The Neumann gap of a polyomino of 17 squares

· · A B · · ·
· · C D E F G
· · H I J K ·
· L M N · · ·
O P · Q · · ·

With ∂ψ/∂n = 0 on the boundary of these 17 unit squares, the continuum −∇² has λ₁ = 0. Bound λ₂. Where does the comparison with a graph lose?

Bounds are rounded outwards (lower ones down, upper ones up). Widths come from the printed bounds.

Let m be the mean of ψ on a square. Over adjacent pairs, Σ(m − m′)² ≤ ∫|∇ψ|², and the variance within the squares is at most ∫|∇ψ|²/π². Adding the variances between and within them gives 1/λ₂ ≤ 1/a + 1/π², where a is the gap of the squares' graph Laplacian.

Dropping AC, CH, EJ, FK and MN leaves a tree. Join every pair of squares by its path. By Cauchy–Schwarz, 17/a is at most the largest total length of the paths through one link.

link | smaller side | sizes | each side's summed distances to it | total length
DI | ABCDEFG | 7, 10 | 10, 21 | 7×10 + 10×10 + 7×21 = 317
HI | HLMOP | 5, 12 | 10, 23 | 5×12 + 12×10 + 5×23 = 295
HM | LMOP | 4, 13 | 6, 35 | 4×13 + 13×6 + 4×35 = 270
LM | LOP | 3, 14 | 3, 48 | 3×14 + 14×3 + 3×48 = 228
DE | EFG | 3, 14 | 3, 35 | 3×14 + 14×3 + 3×35 = 189
LP | OP | 2, 15 | 1, 62 | 2×15 + 15×1 + 2×62 = 169
EF | FG | 2, 15 | 1, 49 | 2×15 + 15×1 + 2×49 = 143
BD | AB | 2, 15 | 1, 38 | 2×15 + 15×1 + 2×38 = 121
IJ | JK | 2, 15 | 1, 35 | 2×15 + 15×1 + 2×35 = 115
IN | NQ | 2, 15 | 1, 35 | 2×15 + 15×1 + 2×35 = 115
OP | O | 1, 16 | 0, 77 | 16 + 77 = 93
FG | G | 1, 16 | 0, 64 | 16 + 64 = 80
AB | A | 1, 16 | 0, 53 | 16 + 53 = 69
JK | K | 1, 16 | 0, 50 | 16 + 50 = 66
NQ | Q | 1, 16 | 0, 50 | 16 + 50 = 66
CD | C | 1, 16 | 0, 40 | 16 + 40 = 56

So a ≥ 17/317 and λ₂ ≥ 0.0533. The full Laplacian has the diagonal (2, 2, 3, 4, 3, 3, 1, 3, 4, 3, 2, 2, 3, 3, 1, 2, 1). With 0.147 taken off it, the pivots are 1.85, 1.31, 2.09, 2.14, 2.39, 2.43, 0.442, 2.11, 2.34, 1.47, −0.446, 1.85, 2.28, 3.11, 0.853, 0.0074, 0.281. Only K's is negative, so a > 0.147 and λ₂ ≥ 0.144. From above, try a bilinear ψ with these corner values:

  ·   ·  −5  −6  −6   ·   ·   ·
  ·   ·  −4  −5  −7 −11 −15 −16
  ·   ·   0  −2  −6 −11 −14 −16
  ·  16   9   3  −2 −10 −12   ·
 24  20  15   6   4   ·   ·   ·
 24  22  21   5   6   ·   ·   ·

Summed from A to Q, ∫|∇ψ|² = (12 + 10 + 88 + 82 + 124 + 76 + 16 + 406 + 244 + 300 + 52 + 370 + 468 + 204 + 64 + 166 + 12)/6 = 449, ∫ψ² = (906 + 1300 + 316 + 940 + 2818 + 5890 + 8380 + 424 + 232 + 2040 + 4996 + 8284 + 2682 + 372 + 18256 + 13768 + 996)/36 = 6050/3 and ∫ψ = −1/2. Without its mean, ψ gives λ₂ ≤ 0.223. On triangles of diameter h, Crouzeix–Raviart elements with Liu's correction, and conforming linear ones, give these lower and upper bounds:

h | edges | lower | upper | width/upper | time
1 | 115 | 0.172 | 0.224 | 23% | 6 ms
1/2 | 434 | 0.184 | 0.206 | 11% | 10 ms
1/4 | 1684 | 0.1904 | 0.1985 | 4.1% | 40 ms
1/8 | 6632 | 0.1927 | 0.1959 | 1.6% | 0.2 s (also bounding λ₃ to λ₆)

Test each step on an accurate normalized trial state, of energy 0.1942 (uncertified). Its Σ(m − m′)² is 0.152, which is 78% of that energy. Its means carry 98.6% of the norm, and their Rayleigh quotient on the graph is 0.154, against a ≈ 0.148. The largest jumps in m are 0.17 at LM, 0.13 at HM, 0.12 at LP and 0.12 at IJ.